A vacancy with 15 nuclei, in a field

An electron spin 1/2 has H = 100 Sᶻ + Σ A S·I (model values, MHz) with 3 × ¹⁴N (I = 1, A = 12), 6 × ¹⁴N (I = 1, A = 6), 3 × ¹⁴N (I = 1, A = −2) and 3 × ¹⁴N (I = 1, A = −8). Bound the lowest energy E at M = Sᶻ + Σ Iᶻ = −21/2, 1/2 and 21/2.

Bounds are rounded outwards (lower ones down, upper ones up), and the pieces' minima and the coefficients in Hψ/ψ are rounded down. Gains and percentages come from the printed bounds.

A star of bonds has no sign problem, so by Perron–Frobenius each group's total spin K is maximal in the lowest state, K = (3, 6, 3, 3). Give each a piece A S·K + βSᶻ − μm, with m = Sᶻ + Kᶻ. These sum to H − μM if Σβ = 100 + 3μ, and then E ≥ μM + the sum of their minima. Their lower Breit–Rabi levels are −A/4 − μm − ½√(A²(K+½)² + 2Aβm + β²), or AK/2 ± β/2 − μm in the stretched states m = ±(K+½). With μ = 0, β = (66, 34, 0, 0) gives E ≥ −53.200 − 36.575 − 3.000 − 12.000 = −104.775 at every M.

Barta's bound is E ≥ min Hψ/ψ for any ψ > 0, with the off-diagonal elements made negative. View a group as 2K qubits with n up, and take ψ = Π zⁿ. To the diagonal energy, flip-flops add −Σ|A|z(2K − n)/2 with the electron up, and −Σ|A|n/(2z) with it down.

M = −21/2. The basis state Sᶻ = −1/2, Kᶻ = (2, −6, −3, −3) gives E ≤ −(100 + 12×2 − 6×6 + 2×3 + 8×3)/2 = −59. With μ = −4.7 the minima are:
  A = 12, β = 52.6, at m = 1/2: −3 + 2.35 − ½√(42² + 631.2 + 52.6²) ≥ −36.574
  A = 6, β = 60.6, at m = −11/2: −1.5 − 25.85 − ½√(39² − 3999.6 + 60.6²) ≥ −44.626
  A = −2, β = −9.6, at m = −7/2 (stretched): −3 + 4.8 − 16.45 ≥ −14.650
  A = −8, β = −17.7, at m = −5/2: 2 − 11.75 − ½√(28² − 708 + 17.7²) ≥ −19.616
So E ≥ −36.574 − 44.626 − 14.650 − 19.616 + 49.35 = −66.116. With z = (1.88, 0.484, 0.0981, 0.303), Hψ/ψ is at least:
  electron up, Σn = 4: −63.965 + 17.28n₁ + 4.452n₂ − 0.902n₃ − 2.788n₄, least at (0, 0, 0, 4): −75.117
  electron down, Σn = 5: −29 − 9.192n₁ − 9.199n₂ − 9.194n₃ − 9.202n₄, least at (0, 0, 0, 5): −75.01
So E ≥ −75.117 by Barta. Diagonalizing 91 states certifies [−64.7185, −64.7184], with ⟨Kᶻ⟩ ≈ (0.79, −4.98, −2.99, −2.90).

M = 1/2. The basis state Sᶻ = −1/2, Kᶻ = (3, 4, −3, −3) gives E ≤ −(100 + 12×3 + 6×4 + 2×3 + 8×3)/2 = −95. With μ = −2 the minima are:
  A = 12, β = 51, at m = 5/2: −3 + 5 − ½√(42² + 3060 + 51²) ≥ −41.085
  A = 6, β = 59, at m = 9/2: −1.5 + 9 − ½√(39² + 3186 + 59²) ≥ −37.744
  A = −2, β = −6, at m = −7/2 (stretched): −3 + 3 − 7 ≥ −7.000
  A = −8, β = −10, at m = −7/2 (stretched): −12 + 5 − 7 ≥ −14.000
So E ≥ −41.085 − 37.744 − 7.000 − 14.000 − 1 = −100.829. With z = (2.1, 2.2, 1, 1), Hψ/ψ is at least:
  electron up, Σn = 15: −155.8 + 18.6n₁ + 9.6n₂, least at (0, 3, 6, 6): −127
  electron down, Σn = 16: −29 − 8.858n₁ − 4.364n₂, least at (6, 10, 0, 0): −125.788
So E ≥ −127 by Barta. Diagonalizing 642 states certifies [−98.324, −98.323], with ⟨Kᶻ⟩ ≈ (2.80, 4.12, −2.99, −2.95).

M = 21/2. The basis state Sᶻ = −1/2, Kᶻ = (3, 6, 3, −1) gives E ≤ −(100 + 12×3 + 6×6 − 2×3 + 8×1)/2 = −87. With μ = 3 the minima are:
  A = 12, β = 36, at m = 5/2: −3 − 7.5 − ½√(42² + 2160 + 36²) ≥ −46.625
  A = 6, β = 13, at m = 11/2: −1.5 − 16.5 − ½√(39² + 858 + 13²) ≥ −43.239
  A = −2, β = 16, at m = 5/2: 0.5 − 7.5 − ½√(7² − 160 + 16²) ≥ −13.021
  A = −8, β = 44, at m = −3/2: 2 + 4.5 − ½√(28² + 1056 + 44²) ≥ −24.225
So E ≥ −46.625 − 43.239 − 13.021 − 24.225 + 31.5 = −95.61. With z = (4.67, 10.3, 35, 9.51), Hψ/ψ is at least:
  electron up, Σn = 25: −948.16 + 34.02n₁ + 33.9n₂ + 34n₃ + 34.04n₄, least at (6, 12, 6, 1): −99.2
  electron down, Σn = 26: −29 − 7.285n₁ − 3.292n₂ + 0.971n₃ + 3.579n₄, least at (6, 12, 6, 2): −99.23
So E ≥ −99.23 by Barta. Diagonalizing 91 states certifies [−90.1337, −90.1336], with ⟨Kᶻ⟩ ≈ (2.97, 5.97, 2.99, −0.95).

Each bound's distance from the upper end of E's enclosure, relative to that end's gain below the basis state. The last two bounds optimize a log ψ that is quadratic in the n's:
M | gain | pieces | Barta | quadratic, lower | quadratic, upper
−21/2 | 5.7184 | 24% | 182% | −64.93 (3.7%) | −64.7137 (0.082%)
1/2 | 3.323 | 75% | 863% | −99.15 (25%) | −98.306 (0.51%)
21/2 | 3.1336 | 175% | 290% | −91.29 (37%) | −90.1239 (0.31%)